Error bounds on the double occupancy of H in triplet HBF⁻

HBF⁻ lies in the yz plane, with z pointing from B to F and H on the +y side. It has B–H = 1.24 Å, B–F = 1.41 Å and ∠HBF = 121°. Ĥ is the Coulomb Hamiltonian of 12 electrons (4 more are frozen) in 9 orbitals: 3a′² 4a′² 5a′² 1a″² 6a′² 7a′¹ 2a″¹ of Hartree–Fock (ROHF) in aug-cc-pVDZ, and the 2 virtual combinations closest to the STO-3G space. Its rounded integrals define a finite-basis problem, not the continuum one. Energies are in mEh, with totals counted from E(ROHF) = −124.660 Eh. The spin-averaged Fock levels are 3a′ −1373 (88% on F), 4a′ −537 (76% on F), 5a′ −452 (88% on F), 1a″ −444 (94% on F), 6a′ −344 (47% on H), 7a′ 94 (91% on B), 2a″ 152, 8a′ 753 (72% on B) and 9a′ 864 (60% on B). Percentages are uncertified weights of orbitals on atoms and, below, of vectors in excitations i → a of the ROHF determinant (only the largest are listed).

ψ is the lowest of 1722 ³A″ states (in Cs), and A is the double occupancy of H, n↑n↓ in its atomic 1s orbital. Operators are projected on these states. Atomic orbitals are the valence STO-3G functions, projected on the active orbitals and Löwdin-orthogonalized. Enclose ⟨A⟩ in ψ from the means E, a and standard deviations σ, Δ of Ĥ, A in trial states φ: configuration interaction truncated by excitation rank. A sharp floor under the second level may be used. Bounds are rounded outwards. Widths are taken from the printed bounds; other table entries, intermediate steps and diagnostics use unrounded values.

As an exception, ratios quoted in the text come from the printed numbers. Bounds on sin θ are rounded up, and the worst-case cos θ down.

On the ³A″ states, verified factorizations give A₋ = 0 ≤ A ≤ A₊ = 1. The determinant's Δ² = 0.462² is 49% 6a′ → 9a′, 13% 6a′² → 9a′² and 8.3% 6a′ → 8a′, and its σ² = 239² is 16% 6a′² → 9a′², 15% 4a′² → 8a′² and 8.5% 3a′ 4a′ → 8a′². The second ³A″ level (90% 6a′ → 7a′), rounded down, is β = 289. A verified Cholesky factorization of Ĥ − β plus a rank-one term proves that only ψ lies below it (this step needs the whole matrix, and is not timed below).

Write ψ = φ cos θ + χ sin θ, with χ ⊥ φ. Any admixture of levels above β adds to the spread of φ's energy, so (Temple, Eckart) tan θ ≤ σ/(β − E), which for CIS is 238.1/(289 + 0.8): at worst, sin θ = 0.6349 and cos θ = 0.7725. If B ⪰ 0 has mean b in φ, Cauchy–Schwarz gives ⟨B⟩ ≥ ⟨ψ|B|φ⟩²/b ≥ (b cos θ − Δ sin θ)²/b for a positive bracket (Weinhold). Here a = 0.308 and Δ = 0.4615. For B = A the bracket is 0.308×0.7725 − 0.4615×0.6349 = −0.055, which adds nothing to A₋. For B = 1 − A the bracket is 0.692×0.7725 − 0.4615×0.6349 = 0.242, so ⟨A⟩ ≤ 1 − 0.242²/0.692 ≈ 0.92.

The same steps for each trial state, with the milliseconds taken to find it, give:
φ | dimension | ms | E | σ | a | Δ | sin θ ≤ | lower | upper
ROHF | 1 | <0.1 | 0.0 | 239 | 0.309 | 0.462 | 0.638 | A₋ | 0.92
CIS | 32 | 0.2 | −0.8 | 238 | 0.308 | 0.461 | 0.635 | A₋ | 0.92
CISD | 250 | 3 | −31.0 | 48.5 | 0.263 | 0.440 | 0.150 | 0.14 | 0.41
CISDT | 824 | 55 | −31.5 | 27.9 | 0.263 | 0.440 | 0.0869 | 0.19 | 0.35
CISDTQ | 1449 | 290 | −31.7 | 4.18 | 0.262 | 0.440 | 0.0131 | 0.250 | 0.274
CISDTQ5 | 1698 | 560 | −31.7 | 0.179 | 0.26192 | 0.440 | 0.000557 | 0.26142 | 0.26241

The ROHF value, 0.3088796, is first excluded by CISDTQ, and CISDTQ5 proves that correlation in this space lowers ⟨A⟩ by 0.04646 to 0.04746. The width at CISDTQ5 is 2.1% of 0.0470, the distance from ROHF's 0.3089 to the uncertified true 0.2619.

Diagonalization (uncertified) gives E₀ = −31.69 and ⟨A⟩ = 0.261919, and locates the slack. For some of the trial states, the table compares the bound on sin θ that an exact E₀ would allow with the true value, and then shows what the error χ is made of and how much it changes ⟨A⟩:
φ | E − E₀ | Eckart's √((E − E₀)/(β − E₀)) | true sin θ | χ | unsigned cosine of χ and (A − a)φ | linear term, sin 2θ ⟨χ, Aφ⟩ | ⟨A⟩ − a
CIS | 31 | 0.32 | 0.14 | 94% doubles | 0.35 | −0.045 | −0.046
CISD | 0.74 | 0.048 | 0.017 | 69% triples | 0.056 | −0.00081 | −0.00084
CISDT | 0.22 | 0.027 | 0.0081 | 95% quadruples | 0.12 | −0.00086 | −0.00087
CISDTQ | 0.0037 | 0.0034 | 0.00091 | 96% 5-fold excitations | 0.013 | −1.0×10⁻⁵ | −1.0×10⁻⁵

At CISD, the bound on sin θ is 8.8 times the truth: it allows for an error only 321 above E₀, while the root-mean-square excitation is 2930. For CISD, (A − a)φ is 67% singles and χ mainly triples, and taking the two as parallel overstates the linear term 18-fold.

With CISDTQ5's sin θ ≤ 0.000557, other observables are bounded too:
observable | range | ROHF | a | Δ | lower | upper
spin population of H, n↑ − n↓ on that atom for the largest S_z | [−1, 1] | 0.0445 | 0.0414 | 0.558 | 0.0407 | 0.0421
B–H midpoint density, the density of all electrons halfway between those nuclei (in a₀⁻³) | [0.001, 0.274] | 0.1617 | 0.16117 | 0.0883 | 0.16107 | 0.16127

Varying B–F, with new orbitals, CISDTQ5 gives:
B–F | β − E | σ | sin θ ≤ | range | a | Δ | lower | upper
1.41 Å | 321 | 0.179 | 0.000557 | [0, 1] | 0.26192 | 0.440 | 0.26142 | 0.26241
1.60 Å | 313 | 0.102 | 0.000326 | [0, 1] | 0.26377 | 0.441 | 0.26347 | 0.26406
1.90 Å | 259 | 0.148 | 0.000573 | [0, 1] | 0.2551 | 0.436 | 0.2545 | 0.2556
2.30 Å | 196 | 0.0569 | 0.000290 | [0, 1] | 0.23930 | 0.427 | 0.23905 | 0.23955

So ⟨A⟩ is higher at 1.60 Å than at any other value shown.